Blume–Emery–Griffiths model on the kagome bilayer, with J₁, J₁′, K₁ and D

The infinite kagome bilayer consists of the integer points (x, y, z) with z = 0 or 1, and x and y not both even, with metric R² = x² + xy + y² + z². Each site has a spin S = 0 or ±1, and H = Σ J SᵢSⱼ + Σ K Sᵢ²Sⱼ² + Σ D Sᵢ², counting each pair once, with couplings labelled by symmetry class.

class | R² | example | pairs per site
1 | 1 | (1,0,0) to (0,1,0), Δz = 0 | 2
1′ | 1 | (1,0,0) to (1,0,1), Δz = ±1 | 1/2

Bound the ground-state energy per site, E₀, for (J₁, J₁′, K₁, D) = (4, 2, −1, 1), (−3, 1, 1, 1) and (4, −4, −2, 1).

With spatial averages Q = ⟨S²⟩, C = ⟨SᵢSⱼ⟩ and X = ⟨Sᵢ²Sⱼ²⟩, the energy per site is E = 2J₁C₁ + (1/2)J₁′C₁′ + 2K₁X₁ + DQ. An inequality that holds in every state of a small cluster can be averaged over all the cluster's symmetry images. That makes it a linear constraint on these moments in any configuration, periodic or not. Below, a, b, c, … are the values on a cluster's sites, in order, and brackets give the classes of their pairs. Each step adds a constraint that the last optimum violates, and minimizes E again. The steps were picked from a wider search, with the final certificate known.

For (4, 2, −1, 1), E = Q + 8C₁ + C₁′ − 2X₁. Term by term, E ≥ −11 at the moments (Q, C₁, C₁′, X₁) = (0, −1, −1, 1).
On the pair a (1,0,0), b (1,0,1) [in class 1′], a² + b² + 2ab ≥ 0 in all 3² states, so L₁ = Q + C₁′ ≥ 0. It was −1 at the last optimum; now linear programming gives E ≥ −10 at (0, −1, 0, 1).
On the equilateral triangle a (1,0,0), b (0,1,0), c (1,1,0) [all pairs in class 1], 2a² + 2b² + 2c² + 3ab + 3ac + 3bc − a²b² − a²c² − b²c² ≥ 0 in all 3³ states, so L₂ = 2Q + 3C₁ − X₁ ≥ 0. It was −4; now E ≥ −16/3 at (1, −2/3, −1, 0).
On (1,0,0), (0,1,0) [in class 1], −a² − b² + a²b² ≥ −1 in all 3² states, so L₃ = 1 − 2Q + X₁ ≥ 0. It was −1; now E ≥ −14/3 at (1, −1/3, −1, 1).
The certificate is E + 14/3 = (8/3)L₂ + (2/3)L₃ + 3(1 − Q) + (1 + C₁′), in which no term is negative. From above, a search of periodic cells suggests S = −1 where x + y + z ≡ 1 mod 2; otherwise S = +1 (6-site cell). Per cell SᵢSⱼ sums to −4 over 12 and −3 over 3 pairs, which matches the optimum, so E₀ = −14/3.
Relative to the ordering energy (a uniformly random configuration’s energy minus this one’s), −2/9 + 14/3 = 40/9, the gap went 143%, 120%, 15%, 0, and dropping one constraint reopens it to 120% (L₂) or 15% (L₃). For general couplings the multipliers are 2J₁/3 on L₂, (2J₁ + 6K₁)/3 on L₃, −4K₁ − D on (1 − Q) and J₁′/2 on (1 + C₁′). Varying J₁′ alone, the proof holds for J₁′ ≥ 0. Below 0 the structure is beaten by S = +1 where y ≡ 0 mod 2; otherwise S = −1 (6-site cell), with moments (1, −1/3, 1, 1).

For (−3, 1, 1, 1), E = Q − 6C₁ + (1/2)C₁′ + 2X₁. With L₁ to L₃, E ≥ −6 at (0, 1, 0, 0).
On the sites of L₃, the integer N = a−b has ⟨N⟩ = 0 and ⟨N²⟩ = 2Q − 2C₁, so N(N−1) ≥ 0 gives L₄ = Q − C₁ ≥ 0. It was −1; now E ≥ −7/2 at (1, 1, −1, 1).
The certificate is E + 7/2 = (1/2)L₁ + 2L₃ + (9/2)L₄ + (3/2)(1 − C₁). Take S = −1 where z ≡ 1 mod 2; otherwise S = +1 (6-site cell). Per cell SᵢSⱼ sums to 12 over 12 and −3 over 3 pairs, which matches the optimum, so E₀ = −7/2.
Relative to the ordering energy, 14/9 + 7/2 = 91/18, the gap went 49%, 0, and dropping one constraint reopens it to 40% (L₃) or 49% (L₄). Dropping just L₁ costs nothing. As C₁′ = −1 + L₁ − L₄ + (1 − C₁), and C₁′ ≥ −1 always, any configuration within ε of E₀ has −1 ≤ C₁′ ≤ −1 + 2ε.

For (4, −4, −2, 1), E = Q + 8C₁ − 2C₁′ − 4X₁. With L₁ to L₄, E ≥ −23/3 at (1, −1/3, 1, 1).
The certificate is E + 23/3 = (8/3)L₂ + (13/3)(1 − Q) + 2(1 − C₁′) + (4/3)(1 − X₁). Take S = +1 where y ≡ 0 mod 2; otherwise S = −1 (6-site cell). Per cell SᵢSⱼ sums to −4 over 12 and 3 over 3 pairs, which matches the optimum, so E₀ = −23/3.
Relative to the ordering energy, −10/9 + 23/3 = 59/9, dropping one constraint reopens the gap to 97% (L₂). For general couplings the multipliers are 2J₁/3 on L₂, (4J₁ − 3D)/3 on (1 − Q), −J₁′/2 on (1 − C₁′) and (−2J₁ − 6K₁)/3 on (1 − X₁). Varying D alone, the proof holds for D ≤ 16/3.

The searches whose results were kept took 0.1 s.